Confining the equilibrium size of ¹Π in two electrons on charges 1 and 3/4

Two electrons move in the continuum around fixed point charges: X(1) and X(2) are a distance R apart. In atomic units Ĥ = h₁ + h₂ + 1/r₁₂ + C/R, with h = −∇²/2 − 1/r_X(1) − (3/4)/r_X(2). Here C/R is the centres' exact repulsion, so C is 0.75. The point group is C∞v, of whose rotations about the z axis only multiples of 45° are used to sort the states. E(R) is the lowest level in ¹Π (transforming like x) or ¹Φ. Where is its minimum?

Bounds are rounded outwards (lower ones down, upper ones up), and each chord's constant term comes from its rounded slope. The percentage comes from the printed numbers.

At each size, h is replaced by certified lower bounds on its levels, and 1/r₁₂ by the smaller (Q r₁₂ Q)⁻¹ on a set Q of orbital pairs. That is Bazley's lower bound on E, and it also gives a ρ below the next level. A normalized ψ of K correlated Gaussians gives the upper bound λ, with residual r = (Ĥ − λ)ψ. For a shift c that makes Ĥ + c positive, (Ĥ − E)(Ĥ − ρ)/(Ĥ + c) ≥ 0. This weighted form of Temple's inequality puts E within the gap μ(ρ + c)/(ρ − λ) of λ, for a certified μ ≥ ⟨r|(Ĥ + c)⁻¹|r⟩, rounded up far enough to cover the rounding of λ. An uncertified scan with a small basis locates the well and guides the choice of sizes. At R = 2.03, where ρ = −0.617 and c = 2.951:

K | λ | weighted gap
8 | −0.601 | no bound
16 | −0.604 | no bound
32 | −0.605 | no bound

The well's lowest upper bound is U = −0.605, at R = 2.03. Other sizes, each with its own c, can do with fewer Gaussians where they lie well above that:

R | Bazley | ρ | K | λ | weighted gap | best lower bound L | seconds
0.45 | 0.1996 | 0.199 | 8 | 0.216 | no bound | 0.1996 | 11
1 | −0.4976 | −0.498 | 16 | −0.485 | no bound | −0.4976 | 9.8
1.5 | −0.5990 | −0.599 | 32 | −0.588 | no bound | −0.5990 | 8.3
2.03 | −0.6158 | −0.617 | 32 | −0.605 | no bound | −0.6158 | 8.8
3.1 | −0.5960 | −0.597 | 32 | −0.5887 | no bound | −0.5960 | 9.8
4.1 | −0.5883 | −0.590 | 32 | −0.576 | no bound | −0.5883 | 11
5.5 | −0.5782 | −0.579 | 32 | −0.5713 | no bound | −0.5782 | 9.9
8 | −0.5713 | −0.571 | 8 | −0.5692 | no bound | −0.5713 | 8.5
10 | −0.5733 | −0.574 | 8 | −0.5692 | no bound | −0.5733 | 6.4
12 | −0.5984 | −0.599 | 32 | −0.570 | no bound | −0.5984 | 8.6

Scaling lengths by R turns R²Ĥ into a kinetic energy plus R times a fixed potential, so R²E is concave and lies above its chords. Between sizes a and b, R²(E − U) is therefore at least its own chord less |U|(R − a)(b − R). Give each size with L > U the reach w = R√((L − U)/|U|), rounded down. By Cauchy–Schwarz, E stays above U between two sizes whose reaches add up to more than the step between them:

R | L − U | w | w + next w, against the step
0.45 | 0.8046 | 0.518 | 0.939 > 0.55
1 | 0.1074 | 0.421 | 0.57 > 0.5
1.5 | 0.0060 | 0.149 | —
2.03 | −0.0108 | no reach | —
3.1 | 0.0090 | 0.378 | 1.059 > 1
4.1 | 0.0167 | 0.681 | 1.831 > 1.4
5.5 | 0.0268 | 1.15 | 3.03 > 2.5
8 | 0.0337 | 1.88 | 4.16 > 2
10 | 0.0317 | 2.28 | 3.53 > 2
12 | 0.0066 | 1.25 | —

For small R, uniting the centres and dropping the electrons' repulsion (1s², charge 7/4) gives E ≥ −3.0625 + 0.75/R, which is at least −0.57 up to R = 0.3. Its reach there is 0.0721, and 0.5901 > 0.15 joins it to R = 0.45. Over R ≤ 12, then, E is lowest between R = 1.5 and 3.1 (±35%), which proves a local minimum. The chords there, rounded down to R²E ≥ 2.0199 − 2.2451R and 3.5143 − 2.9813R, keep E above −0.624 and −0.633, so that minimum is in [−0.633, −0.605]. Reaching R = 8 from there costs at least 0.0337. The minimum is at least 0.148 above separated centres with one 1s electron on a charge 1 and one 1s electron on a charge 3/4 (−1/2 − 9/32 = −0.78125).